The hyperfine ground state of a colour centre with 11 nuclei

A spin 3/2, S₁, has H = Σ A S₁·I (model values, MHz) with 3 × ¹³C (I = 1/2, A = 6), 6 × ¹³C (I = 1/2, A = 5), 1 × ¹³C (I = 1/2, A = 2) and 1 × ¹⁴N (I = 1, A = −8). Bound the lowest energy E₀.

Bounds are rounded outwards (lower ones down, upper ones up), term by term in the sums for δ. Errors come from the printed bounds.

E₀ is at least the sum of the minima of H's parts, and for spins a ≤ b a dot product lies between −a(b+1) and ab. Nucleus by nucleus, E₀ ≥ −3×6×(1/2)×(3/2 + 1) − 6×5×(1/2)×(3/2 + 1) − 2×(1/2)×(3/2 + 1) − 8×(3/2)×1 = −74.5.

Call the groups' total spins S₂ to S₅. A star of bonds has no sign problem, so by Perron–Frobenius the ground state has each at its largest size, K = 3×1/2 = 3/2 for S₂, 6×1/2 = 3 for S₃, 1/2 for S₄ and 1 for S₅. Lieb–Mattis gives its total spin, S = |3/2 + 3 + 1/2 − 1 − 3/2| = 5/2. The collinear state gives E₀ ≤ −(3/2)×(6×3/2 + 5×3 + 2×1/2 + 8×1) = −49.5, and group by group E₀ ≥ −6×(3/2)×(3/2 + 1) − 5×(3/2)×(3 + 1) − 2×(1/2)×(3/2 + 1) − 8×(3/2)×1 = −67.

Slice the couplings into nested layers, each with one coupling to a sum of spins S(…):
  S₁·S₂ ≥ −1×(3/2)×(3/2 + 1) = −3.75
  3 S₁·S(2,3) ≥ −3×(3/2)×(9/2 + 1) = −24.75
  2 S₁·S(2,3,4) ≥ −2×(3/2)×(5 + 1) = −18
  −8 S₁·S₅ ≥ −8×(3/2)×1 = −12
So E₀ ≥ −58.5.

The negative couplings give at least −12, and the positive ones can be treated better. Split S₁ into 3 spins 1/2, and minimize each alone. For spin 1/2 and A > 0 the ground state has every group up and the central spin down, mixed with single flip-flops. Its energy is −ΣAK/2 − δ, where the secular equation reads δ = Σ A²K/(2ΣAK + 2δ − A). Here 2ΣAK = 50 and A²K = 6²×3/2 = 54, 5²×3 = 75, 2²×1/2 = 2. The right side falls with δ, so upper and lower bounds alternate, starting from half the largest A:
  δ ≤ 3 gives δ ≥ 54/50 + 75/51 + 2/54 ≥ 1.08 + 1.47 + 0.037 = 2.587
  δ ≥ 2.587 gives δ ≤ 54/49.174 + 75/50.174 + 2/53.174 ≤ 1.099 + 1.495 + 0.038 = 2.632
  δ ≤ 2.632 gives δ ≥ 54/49.264 + 75/50.264 + 2/53.264 ≥ 1.0961 + 1.4921 + 0.0375 = 2.6257
  δ ≥ 2.6257 gives δ ≤ 54/49.2514 + 75/50.2514 + 2/53.2514 ≤ 1.0965 + 1.4925 + 0.0376 = 2.6266
So E₀ ≥ −12 − 3×(50/4 + 2.6266) = −57.3798.

From above, couple spins of sizes a and b to c (a ⊗ b → c), step by step. In a coupled state Sᵢ acts as gᵢS(X) (projection theorem), with g = 1 at first. Joining X to Y adds the energy G times the product S(X)·S(Y), where G = Σ A gᵢgⱼ over the bonds between them:
  Align S(1,5) to 5/2: g = 2/5 for spin 1 and 3/5 for spin 3/2, inner bonds −8×1.5 = −12.
  Align S(2,3,4) to 5: g = 1/10 for spin 1/2, 3/10 for spin 3/2 and 3/5 for spin 3.
  S(1,5) with S(2,3,4), 5/2 ⊗ 5 → 5/2: product (8.75 − 8.75 − 30)/2 = −15, G = 6×(3/10)×(3/5) + 5×(3/5)×(3/5) + 2×(1/10)×(3/5) = 3, energy −45.
So E₀ ≤ −12 − 45 = −57, with S = 5/2.

Diagonalizing 67 states certifies −57.293 ≤ E₀ ≤ −57.292 MHz. Measured from the upper end, and relative to the 7.792 that it gains below the collinear state, the errors are 221% for nuclei, 125% for groups, 16% for layers, 1.1% for δ and 3.7% for the coupled state. At total Sᶻ = 5/2, ⟨Sᶻ⟩ ≈ −1.053 for S₁, 1.232 for S₂, 2.550 for S₃, 0.477 for S₄ and −0.706 for S₅.